Anticommutators of three-fermion operators for the Hubbard model on a graph of ten sites and ten bonds

The number of electrons is free. H is the hopping below for each spin, plus U(n↑ − ½)(n↓ − ½) on each site. Enclose the lowest eigenvalue E₀ for
  (a) the hopping (−2c₁†c₂ − 2c₂†c₃ − c₂†c₄ − 4c₄†c₅ − 4c₅†c₆ − 4c₅†c₇ − 4c₆†c₈ − 4c₇†c₉ − 2c₈†c₁₀ − 2c₉†c₁₀ + h.c.), with U = 8
  (b) the hopping (−4c₁†c₂ − 4c₂†c₃ − 2c₂†c₄ − 2c₄†c₅ − 2c₅†c₆ − 2c₅†c₇ − 4c₆†c₈ − 4c₇†c₉ − 3c₈†c₁₀ − 3c₉†c₁₀ + h.c.), with U = 24, 8, 24, 24, 24, 24, 24, 24, 24, 8 site by site
  (c) the hopping (−4c₁†c₂ − 4c₂†c₃ − 3c₂†c₄ − 4c₄†c₅ − 3c₅†c₆ − 3c₅†c₇ − 3c₆†c₈ − 3c₇†c₉ − 4c₈†c₁₀ − 4c₉†c₁₀ + h.c.), with U = 32, 32, 32, 32, 8, 32, 32, 8, 8, 32 site by site

Bounds are rounded outwards (lower ones down, upper ones up). Percentages come from the rounded numbers as printed.

(a) For the annihilator χ of one site and spin, let ζ = 2n − 1 for the opposite spin there. Let η be (U/8)ζχ plus each neighbour's annihilator times a share of that bond's hopping. Then η†η + ηη† is the number r², the sum of the squared coefficients. With A = rχ + η and B = rχ − η, A†A + BB† = 2r(r + K), where K is the site's shares of the bonds plus half its interaction. So K ≥ −r. Take
  at c₁, η = ζc₁ − (1/2)c₂, r² = 1 + 1/4 = 5/4
  at c₂, η = ζc₂ − (3/2)c₁ − (3/2)c₃ − (1/2)c₄, r² = 1 + 9/4 + 9/4 + 1/4 = 23/4
  at c₃, η = ζc₃ − (1/2)c₂, r² = 1 + 1/4 = 5/4
  at c₄, η = ζc₄ − (1/2)c₂ − c₅, r² = 1 + 1/4 + 1 = 9/4
  at c₅, η = ζc₅ − 3c₄ − (5/2)c₆ − (5/2)c₇, r² = 1 + 9 + 25/4 + 25/4 = 45/2
  at c₆, η = ζc₆ − (3/2)c₅ − 2c₈, r² = 1 + 9/4 + 4 = 29/4
  at c₇, η = ζc₇ − (3/2)c₅ − 2c₉, r² = 1 + 9/4 + 4 = 29/4
  at c₈, η = ζc₈ − 2c₆ − (3/2)c₁₀, r² = 1 + 4 + 9/4 = 29/4
  at c₉, η = ζc₉ − 2c₇ − (3/2)c₁₀, r² = 1 + 4 + 9/4 = 29/4
  at c₁₀, η = ζc₁₀ − (1/2)c₈ − (1/2)c₉, r² = 1 + 1/4 + 1/4 = 3/2
Each bond's two shares add up to its hopping, so H is the sum of the K over sites and spins, and E₀ ≥ −2(√5/2 + √23/2 + √5/2 + 3/2 + 3√10/2 + √29/2 + √29/2 + √29/2 + √29/2 + √6/2) = −3 − 2√5 − √6 − 3√10 − √23 − 4√29 ≥ −45.7450.

For an upper bound, use a product of dimers, between which hopping has mean 0. A dimer with hopping t and repulsions U and U′ has the ground-state energy −√(4t² + (U + U′)²/16), and a lone electron has −U/4. Take the dimers 1–2, 4–5, 6–8 and 7–9, and one electron on each remaining site. Then E₀ ≤ −√(16 + 16) − √(64 + 16) − √(64 + 16) − √(64 + 16) − 2 − 2 = −4 − 4√2 − 12√5 ≤ −36.4896.

Hence −45.7450 ≤ E₀ ≤ −36.4896, a gap of 56% of the trial energy's depth below the level of separate atoms (at −20).

(b) Take
  at c₁, η = 3ζc₁ − (5/2)c₂, r² = 9 + 25/4 = 61/4
  at c₂, η = ζc₂ − (3/2)c₁ − (3/2)c₃ − c₄, r² = 1 + 9/4 + 9/4 + 1 = 13/2
  at c₃, η = 3ζc₃ − (5/2)c₂, r² = 9 + 25/4 = 61/4
  at c₄, η = 3ζc₄ − c₂ − c₅, r² = 9 + 1 + 1 = 11
  at c₅, η = 3ζc₅ − c₄ − c₆ − c₇, r² = 9 + 1 + 1 + 1 = 12
  at c₆, η = 3ζc₆ − c₅ − 2c₈, r² = 9 + 1 + 4 = 14
  at c₇, η = 3ζc₇ − c₅ − 2c₉, r² = 9 + 1 + 4 = 14
  at c₈, η = 3ζc₈ − 2c₆ − 2c₁₀, r² = 9 + 4 + 4 = 17
  at c₉, η = 3ζc₉ − 2c₇ − 2c₁₀, r² = 9 + 4 + 4 = 17
  at c₁₀, η = ζc₁₀ − c₈ − c₉, r² = 1 + 1 + 1 = 3
So E₀ ≥ −2(√61/2 + √26/2 + √61/2 + √11 + 2√3 + √14 + √14 + √17 + √17 + √3) = −6√3 − 2√11 − 4√14 − 4√17 − √26 − 2√61 ≥ −69.2042.

Take the dimers 2–3, 4–5, 6–8 and 7–9, and one electron on each remaining site. Then E₀ ≤ −√(64 + 64) − √(16 + 144) − √(64 + 144) − √(64 + 144) − 6 − 2 = −8 − 8√2 − 4√10 − 8√13 ≤ −60.8072.

Hence −69.2042 ≤ E₀ ≤ −60.8072, a gap of 95% of the trial energy's depth below the level of separate atoms (at −52).

(c) Take
  at c₁, η = 4ζc₁ − 2c₂, r² = 16 + 4 = 20
  at c₂, η = 4ζc₂ − 2c₁ − 2c₃ − (3/2)c₄, r² = 16 + 4 + 4 + 9/4 = 105/4
  at c₃, η = 4ζc₃ − 2c₂, r² = 16 + 4 = 20
  at c₄, η = 4ζc₄ − (3/2)c₂ − 3c₅, r² = 16 + 9/4 + 9 = 109/4
  at c₅, η = ζc₅ − c₄ − c₆ − c₇, r² = 1 + 1 + 1 + 1 = 4
  at c₆, η = 4ζc₆ − 2c₅ − (5/2)c₈, r² = 16 + 4 + 25/4 = 105/4
  at c₇, η = 4ζc₇ − 2c₅ − (5/2)c₉, r² = 16 + 4 + 25/4 = 105/4
  at c₈, η = ζc₈ − (1/2)c₆ − c₁₀, r² = 1 + 1/4 + 1 = 9/4
  at c₉, η = ζc₉ − (1/2)c₇ − c₁₀, r² = 1 + 1/4 + 1 = 9/4
  at c₁₀, η = 4ζc₁₀ − 3c₈ − 3c₉, r² = 16 + 9 + 9 = 34
So E₀ ≥ −2(2√5 + √105/2 + 2√5 + √109/2 + 2 + √105/2 + √105/2 + 3/2 + 3/2 + √34) = −10 − 8√5 − 2√34 − 3√105 − √109 ≥ −80.7317.

Take the dimers 1–2, 4–5, 6–8 and 9–10, and one electron on each remaining site. Then E₀ ≤ −√(64 + 256) − √(64 + 100) − √(36 + 100) − √(64 + 100) − 8 − 8 = −16 − 8√5 − 2√34 − 4√41 ≤ −71.1629.

Hence −80.7317 ≤ E₀ ≤ −71.1629, a gap of 104% of the trial energy's depth below the level of separate atoms (at −62).